The Al–S π bond order in AlS⁻ from density matrices under an energy cap

AlS⁻ has a bond of 2.10 Å, with z pointing from Al to S. Ĥ is the Coulomb Hamiltonian of 10 electrons (20 more are frozen) in 8 orbitals: 7σ² 8σ² 3π⁴ 9σ² of Hartree–Fock (RHF) in aug-cc-pVDZ, and the 3 virtual combinations closest to the STO-3G space. Its rounded integrals define a finite-basis problem, not the continuum one. Energies are in mEh, with totals counted from E(RHF) = −639.529 Eh. The Fock levels are 7σ −662 (88% on S), 8σ −255 (56% on S), 3π −141 (89% on S), 9σ −103 (71% on Al), 4π 400 (89% on Al) and 10σ 664 (69% on Al). Percentages are uncertified weights of orbitals on atoms and, below, of vectors in excitations i → a of the RHF determinant (only the largest are listed).

ψ is the lowest of 328 ¹A₁ states (in C₂v), and A is the Al–S π bond order, ½(u†v + v†u) summed over spin, for their atomic p_x orbitals u and v. Operators are projected on these states. Atomic orbitals are the valence STO-3G functions, projected on the active orbitals and Löwdin-orthogonalized. Enclose ⟨A⟩ in ψ by semidefinite programs over the 352 elements of the one- and two-electron density matrices, given the electron number N, the spin S and an upper bound U on the energy. Bounds are rounded outwards. Widths are taken from the printed bounds; other table entries, intermediate steps and diagnostics use unrounded values.

The one-electron matrix of A has the rounded eigenvalues −0.5, 0 (×6), 0.5. Filling the unrounded ones from either end with 5 pairs gives A₋ = −1 ≤ A ≤ A₊ = 1. Every state has ⟨O†O⟩ ≥ 0 for O ~ aa (D), a†a† (Q) and a†a (G), and ⟨O†O + OO†⟩ ≥ 0 for aaa (T1) and a†aa (T2). For O ~ a†a that keep its spin and spatial symmetry, the eigenstate ψ also obeys 8 Brillouin equations ⟨[Ĥ, O]⟩ = 0 (B) and, being the lowest, stability, ⟨[O†, [Ĥ, O]]⟩ ≥ 0 (St). So ⟨A⟩ lies between the extremes of A over all density matrices that pass these tests and have ⟨Ĥ⟩ ≤ U; no gap is needed. With U = −33.63, from full CI, verified dual solutions give these intervals, whose widths are in units of 0.0191, the distance from RHF's 0.6310 to the uncertified true 0.6501:
conditions | largest block | seconds | energy ≥ | ⟨A⟩ | width
D and occupations ≤ 2 | 16 | 0.35 | −2860 | [A₋, A₊] | 100
DQ | 16 | 0.62 | −132 | [0.07, 0.97] | 47
DQG | 24 | 1.2 | −36.4 | [0.55, 0.74] | 9.9
DQG + B | 24 | 1.2 | −36.4 | [0.617, 0.676] | 3.1
DQG + T1 + T2 | 160 | 32 | −33.708 | [0.634, 0.666] | 1.7
DQG + T1 + T2 + B | 160 | 33 | −33.708 | [0.6459, 0.6541] | 0.43

B removes 69% of the DQG width. It cannot raise the energy bound, since the relaxed set is closed under orbital rotations. T1 and T2 take the distance from that bound to U from 2.77 to 0.078, for which a square-root law predicts a width of 0.19×√(0.078/2.77) ≈ 0.032; it is 0.032. Keeping occupations between 0 and 2, DQG + B gives [0.607, 0.681] without D, [0.55, 0.70] without Q and [0.22, 0.83] without G.

On states of this N and S, with the squares O†O sorted by O's spin, the DQG certificates read, with rounded multipliers, A − 0.55 ⪰ 0.0191(U − Ĥ) + squares, whose mean in ψ includes 35% from singlet G, 31% from triplet Q and 16% from triplet G; and 0.74 − A ⪰ 0.0145(U − Ĥ) + squares, whose mean in ψ includes 48% from singlet G, 27% from triplet Q and 11% from singlet Q. DQG's extreme one-electron density matrices (uncertified) differ most in:
element | of A | at the minimum | in ψ | at the maximum
3π–4π | 0.388 | −0.081 | 0.042 | 0.167
9σ–10σ | 0 | 0.005 | 0.018 | 0.034
8σ–10σ | 0 | 0.020 | 0.010 | −0.004
3π (one orbital) | 0.315 | 1.984 | 1.986 | 1.967
The minimum has |⟨[Ĥ, O]⟩| = 84 for the rotation of 3π into 4π, and a violated doublet T2 condition, led by a†(4π) a(4π) a(4π). The maximum has |⟨[Ĥ, O]⟩| = 89 for the rotation of 3π into 4π, and a violated doublet T2 condition, led by a†(4π) a(4π) a(4π).

Looser caps give these intervals, beside the extremes over genuine states under the same cap:
cap U | all ¹A₁ states (uncertified) | DQG | DQG + B | DQG + B + St
none | – | [A₋, A₊] | [−0.86, 0.92] | [−0.43, 0.86]
0 (RHF) | [0.26, 0.90] | [0.23, 0.91] | [0.49, 0.73] | [0.49, 0.73]
−31.8 (CISD) | [0.57, 0.72] | [0.52, 0.76] | [0.607, 0.682] | [0.607, 0.682]
−33.63 (full CI) | [0.6473, 0.6529] | [0.55, 0.74] | [0.617, 0.676] | [0.617, 0.676]

Under the RHF and CISD caps, DQG + B gives a narrower interval than perfect knowledge of which density matrices belong to states would. With no cap, B and St leave 64% of DQG's interval, and B alone 89%. The RHF value, 0.63097, is first excluded by DQG + T1 + T2, and DQG + T1 + T2 + B proves that correlation in this space raises ⟨A⟩ by 0.0149 to 0.0232.